A sum of squares for the cluster model in a field on a star with three arms

Each site has a spin ½ with Pauli matrices X, Y, Z, and a string is a product of these. Enclose the lowest eigenvalue E₀ of
  H = −X₁Z₂Z₃Z₄ − Z₁X₂ − 2Z₁X₃ − 2Z₁X₄ − 2Y₁ − 2Y₂ − 2Y₃ − 2Y₄

Bounds are rounded outwards (lower ones down, upper ones up). Unless stated otherwise, percentages come from the rounded numbers as printed.

Giving each term its own lowest eigenvalue, E₀ ≥ −14. The aim is to write the energy as a constant plus squares A†A, whose means cannot be negative. H is unchanged by the site permutation (3 4). Average the ground state over the group that this generates, and write ≃ between operators that then have equal means. Then H ≃ −X₁Z₂Z₃Z₄ − Z₁X₂ − 4Z₁X₃ − 2Y₁ − 2Y₂ − 4Y₃. In A†A, two strings with real coefficients leave a cross term only if they commute, and a relative factor i reverses that. Take
  A₁ = 6 − 6Y₂ − 3iZ₁Z₂ − Y₁Z₂Y₃Z₄ − Y₁Z₂Z₃Y₄
    A₁†A₁ = 83 − 72Y₂ − 12Y₁Z₂Y₃Z₄ − 12Y₁Z₂Z₃Y₄ − 36Z₁X₂ − 6X₁Y₃Z₄ − 6X₁Z₃Y₄ + 2X₃X₄ ≃ 83 − 72Y₂ − 24Y₁Z₂Y₃Z₄ − 36Z₁X₂ − 12X₁Y₃Z₄ + 2X₃X₄
  A₂ = 2 − 9Z₁X₄ + Y₃ − 6iX₁X₄ + iZ₁Z₄ + 4X₃X₄ + iX₁Z₂X₃Z₄ + Y₁Z₂Z₃Y₄
    A₂†A₂ = 141 − 36Z₁X₄ + 4Y₃ + 16X₃X₄ + 4Y₁Z₂Z₃Y₄ − 20Z₁Y₃X₄ − 108Y₁ − 18Y₄ − 72Z₁X₃ − 16X₁Z₂Z₃Z₄ + 12Y₁Y₄ + 8Z₁X₃Y₄ + 8X₁Z₂Y₄ + 8Y₁Z₂Y₃Z₄ ≃ 141 − 108Z₁X₃ − 14Y₃ + 16X₃X₄ + 12Y₁Z₂Y₃Z₄ − 12Z₁Y₃X₄ − 108Y₁ − 16X₁Z₂Z₃Z₄ + 12Y₁Y₃ + 8X₁Z₂Y₃
  A₃ = X₁ + 11Z₃ + 10iX₃ − iX₄ − 6iZ₁Y₃ − 2X₁Z₂Z₄ − X₁Z₃Z₄
    A₃†A₃ = 264 + 22X₁Z₃ − 12Y₁Y₃ − 4Z₂Z₄ − 2Z₃Z₄ − 220Y₃ − 132Z₁X₃ − 44X₁Z₂Z₃Z₄ − 22X₁Z₄ − 20X₃X₄ + 20X₁Y₃Z₄ + 12Z₁Y₃X₄ − 4X₁Z₂Y₄ − 2X₁Z₃Y₄ + 24Y₁Z₂Y₃Z₄ + 4Z₂Z₃ ≃ 264 − 12Y₁Y₃ − 2Z₃Z₄ − 220Y₃ − 132Z₁X₃ − 44X₁Z₂Z₃Z₄ − 20X₃X₄ + 18X₁Y₃Z₄ + 12Z₁Y₃X₄ − 4X₁Z₂Y₃ + 24Y₁Z₂Y₃Z₄
Let W = 5A₁†A₁ + 3A₂†A₂ + 3A₃†A₃, and compare it with the energy term by term:
operator | coefficient in W | in 180H
X₁Z₂Z₃Z₄ | 3·(−16) + 3·(−44) = −180 | −180
Z₁X₂ | 5·(−36) = −180 | −180
Z₁X₃ | 3·(−108) + 3·(−132) = −720 | −720
Y₁ | 3·(−108) = −324 | −360
Y₂ | 5·(−72) = −360 | −360
Y₃ | 3·(−14) + 3·(−220) = −702 | −720
Y₁Z₂Y₃Z₄ | 5·(−24) + 3·12 + 3·24 = −12 | 0
X₁Y₃Z₄ | 5·(−12) + 3·18 = −6 | 0
X₃X₄ | 5·2 + 3·16 + 3·(−20) = −2 | 0
Z₁Y₃X₄ | 3·(−12) + 3·12 = 0 | 0
Y₁Y₃ | 3·12 + 3·(−12) = 0 | 0
X₁Z₂Y₃ | 3·8 + 3·(−4) = 12 | 0
Z₃Z₄ | 3·(−2) = −6 | 0
1 | 5·83 + 3·141 + 3·264 = 1630 | 0
So 180H ≃ W − 1630 − 36Y₁ − 18Y₃ + 12Y₁Z₂Y₃Z₄ + 6X₁Y₃Z₄ + 2X₃X₄ − 12X₁Z₂Y₃ + 6Z₃Z₄. As ⟨W⟩ ≥ 0 and no string's mean exceeds 1 in size, E₀ ≥ (−1630 − 36 − 18 − 12 − 6 − 2 − 12 − 6)/180 = −287/30 ≥ −9.5667.

For an upper bound, start from the state with Y₁ = Y₂ = Y₃ = Y₄ = 1. With c = cos θ and s = sin θ, U = exp(iθG/2) has U†PU = cP + i·sPG if P anticommutes with G. Apply U in turn for
  G = Z₁Z₃, c₁ = 15/17, s₁ = 8/17
  G = Z₁Z₄, c₂ = 15/17, s₂ = 8/17
  G = Z₁Z₂, c₃ = 40/41, s₃ = 9/41
Only products of the fixed strings have nonzero means in the starting state, so ⟨X₁Z₂Z₃Z₄⟩ = −s₁s₂s₃ = −576/11849, ⟨Z₁X₂⟩ = s₃ = 9/41, ⟨Z₁X₃⟩ = s₁ = 8/17, ⟨Z₁X₄⟩ = s₂ = 8/17, ⟨Y₁⟩ = c₁c₂c₃ = 9000/11849, ⟨Y₂⟩ = c₃ = 40/41, ⟨Y₃⟩ = c₁ = 15/17, ⟨Y₄⟩ = c₂ = 15/17. This gives ⟨H⟩ = 576/11849 − 9/41 − 2·(8/17) − 2·(8/17) − 2·(9000/11849) − 2·(40/41) − 2·(15/17) − 2·(15/17) ≤ −9.0530.

Hence −9.5667 ≤ E₀ ≤ −9.0530, a gap of 5.7% of the trial energy's depth below the spectrum's mean (at 0). Numerically (uncertified) E₀ ≈ −9.1110, so the lower bound has 89% of the slack. Of the unrounded lower bound's slack in the ground state, in shares rounded to add up, the squares in turn hold 13%, 19%, 9%, and the leftover terms 59%.